Lower bounds from smaller clusters, for charges (+1, −1, −1, −1, +2) of masses (3, 1.5, 1.5, 1.5, 1)

Five point charges move in continuous three-dimensional space, with H = Σ pᵢ²/2mᵢ + Σᵢ<ⱼ qᵢqⱼ/rᵢⱼ and ħ = 1. Particles 1 to 5 have charges +1, −1, −1, −1, +2 and masses 3, 1.5, 1.5, 1.5, 1. E is the bottom of the spectrum, at zero total momentum. No exclusion principle is imposed, as if identical particles were bosons or all had different internal states. Labels such as 12 name groups of particles. Bound E by splitting H.

Bounds are rounded outwards (lower ones down, upper ones up). Gaps, and percentages of them, come from the printed numbers.

If H is split into pieces, E is at least the sum of their ground energies. An attraction −g/r with kinetic energy νk²/2, where the momentum k is conjugate to the separation, has the ground energy −g²/(2ν). An isolated pair has ν = 1/mᵢ + 1/mⱼ:
attracting pairs | g | ν | energy alone
12, 13, 14 | 1 | 1 | −0.5
25, 35, 45 | 2 | 5/3 | −1.2

Drop the repulsions (15, 23, 24, 34) and divide each particle's kinetic energy equally among its attractions. Rounded down, the pairs get ν₁₂ = ν₁₃ = ν₁₄ = 4/9; ν₂₅ = ν₃₅ = ν₄₅ = 2/3, so E ≥ −½[3 × 1/(4/9) + 3 × 4/(2/3)] = −12.3750. Better, particle 1 gives 1/3 to 12, 1/3 to 13 and 1/3 to 14; 2 gives 0.39 to 12 and 0.61 to 25; 3 gives 0.39 to 13 and 0.61 to 35; 4 gives 0.39 to 14 and 0.61 to 45; 5 gives 1/3 to 25, 1/3 to 35 and 1/3 to 45. Then ν₁₂ = ν₁₃ = ν₁₄ = 0.3711; ν₂₅ = ν₃₅ = ν₄₅ = 0.74, and E ≥ −½[3 × 1/0.3711 + 3 × 4/0.74] ≥ −12.1502.

At zero total momentum p₁ can be eliminated, and any combination Σcₙpₙ with cⱼ − cᵢ = 1 (and c₁ = 0) is conjugate to the separation of i and j. A semidefinite program picks
k₁₂ = p₂ + 0.35p₃ + 0.35p₄ + 0.49p₅, ν₁₂ = 0.556
k₁₃ = 0.35p₂ + p₃ + 0.35p₄ + 0.49p₅, ν₁₃ = 0.556
k₁₄ = 0.35p₂ + 0.35p₃ + p₄ + 0.49p₅, ν₁₄ = 0.556
k₂₅ = −0.48p₂ + 0.13p₃ + 0.13p₄ + 0.52p₅, ν₂₅ = 1.147
k₃₅ = 0.13p₂ − 0.48p₃ + 0.13p₄ + 0.52p₅, ν₃₅ = 1.147
k₄₅ = 0.13p₂ + 0.13p₃ − 0.48p₄ + 0.52p₅, ν₄₅ = 1.147
To three decimals, Σνk² is 0.995p₂² + 0.995p₃² + 0.995p₄² + 1.331p₅² + 0.667p₂·p₃ + 0.667p₂·p₄ + 0.664p₂·p₅ + 0.667p₃·p₄ + 0.664p₃·p₅ + 0.664p₄·p₅, and twice the kinetic energy is p₂² + p₃² + p₄² + 1.333p₅² + 0.667p₂·p₃ + 0.667p₂·p₄ + 0.667p₂·p₅ + 0.667p₃·p₄ + 0.667p₃·p₅ + 0.667p₄·p₅. Unrounded, the latter minus the former is positive semidefinite. So E ≥ −½[3 × 1/0.556 + 3 × 4/1.147] ≥ −7.9289.

A triple can also keep part of a repulsion. Each takes a positive part of the kinetic form, which fixes its three ν (rounded here, with their shares of the isolated values; the rest of each is spent in triples that lack that pair). Its energy is at least inf (hφ)/φ for its Hamiltonian h and any φ > 0 (Barta). Here log φ is a polynomial of 255 terms in compactified distances, and Bernstein expansions verify the infimum. With optimized shares:
123 (and likewise 124, 134): potential −0.175/r₁₂ − 0.175/r₁₃ + 0.2/r₂₃, with ν₁₂ = 0.1372 (14%), ν₁₃ = 0.1372 (14%), ν₂₃ = 0.0111 (0.83%). Its pair 12 alone would have −0.1116, and the triple is above −0.11452.
125 (and likewise 135, 145): potential −0.65/r₁₂ − 0.62/r₂₅ + (2/3)/r₁₅, with ν₁₂ = 0.5422 (54%), ν₂₅ = 0.5089 (31%), ν₁₅ = 0.0308 (2.3%). Its pair 12 alone would have −0.3896, and the triple is above −0.42278.
235 (and likewise 245, 345): potential −0.69/r₂₅ − 0.69/r₃₅ + 0.8/r₂₃, with ν₂₅ = 0.5058 (30%), ν₃₅ = 0.5058 (30%), ν₂₃ = 0.0498 (3.7%). Its pair 25 alone would have −0.4706, and the triple is above −0.47564.
So E ≥ −3 × 0.11452 − 3 × 0.42278 − 3 × 0.47564 ≥ −3.0389.

From above, 300 correlated Gaussians give E ≤ −2.4241, in ball arithmetic. Relative to that energy:
pieces | E ≥ | gap | seconds
pairs, equal shares | −12.3750 | 410% | –
pairs, tuned shares | −12.1502 | 401% | –
pairs, mixed momenta | −7.9289 | 227% | 0.04
triples | −3.0389 | 25% | 75
Thus −3.0389 ≤ E ≤ −2.4241, from the row for triples. Triples close 89% of the gap that pairs leave.

The rest is uncertified. The triples' own trial energies add up to −3.0212, so up to about 2.9% of their gap comes from bounding them, and the rest from the splitting. With the repulsions dropped, the best triples would give about −7.66. In the Gaussian state the repulsion is 1.10 (15) and 1.76 (23, 24, 34), or 52% of the pairs' gap of 5.5048. Each triple's mean in that state exceeds its bound. The last column is the loss, relative to |E|, of the best splitting without that triple and its copies.
triple | mean | excess, over all copies | loss without it
123 (×3) | −0.06773 | 0.14037 | 9.6%
125 (×3) | −0.36057 | 0.18663 | 61%
235 (×3) | −0.37974 | 0.28770 | 68%

The relaxations' optimal ⟨1/r⟩, beside the Gaussian state's:
pairs | coupling | pairs' optimum | triples' optimum | Gaussians
12, 13, 14 | −1 | 1.80 | 0.91 | 0.732
15 | +2 | dropped | 0.50 | 0.550
23, 24, 34 | +1 | dropped | 0.45 | 0.587
25, 35, 45 | −2 | 1.74 | 0.94 | 0.919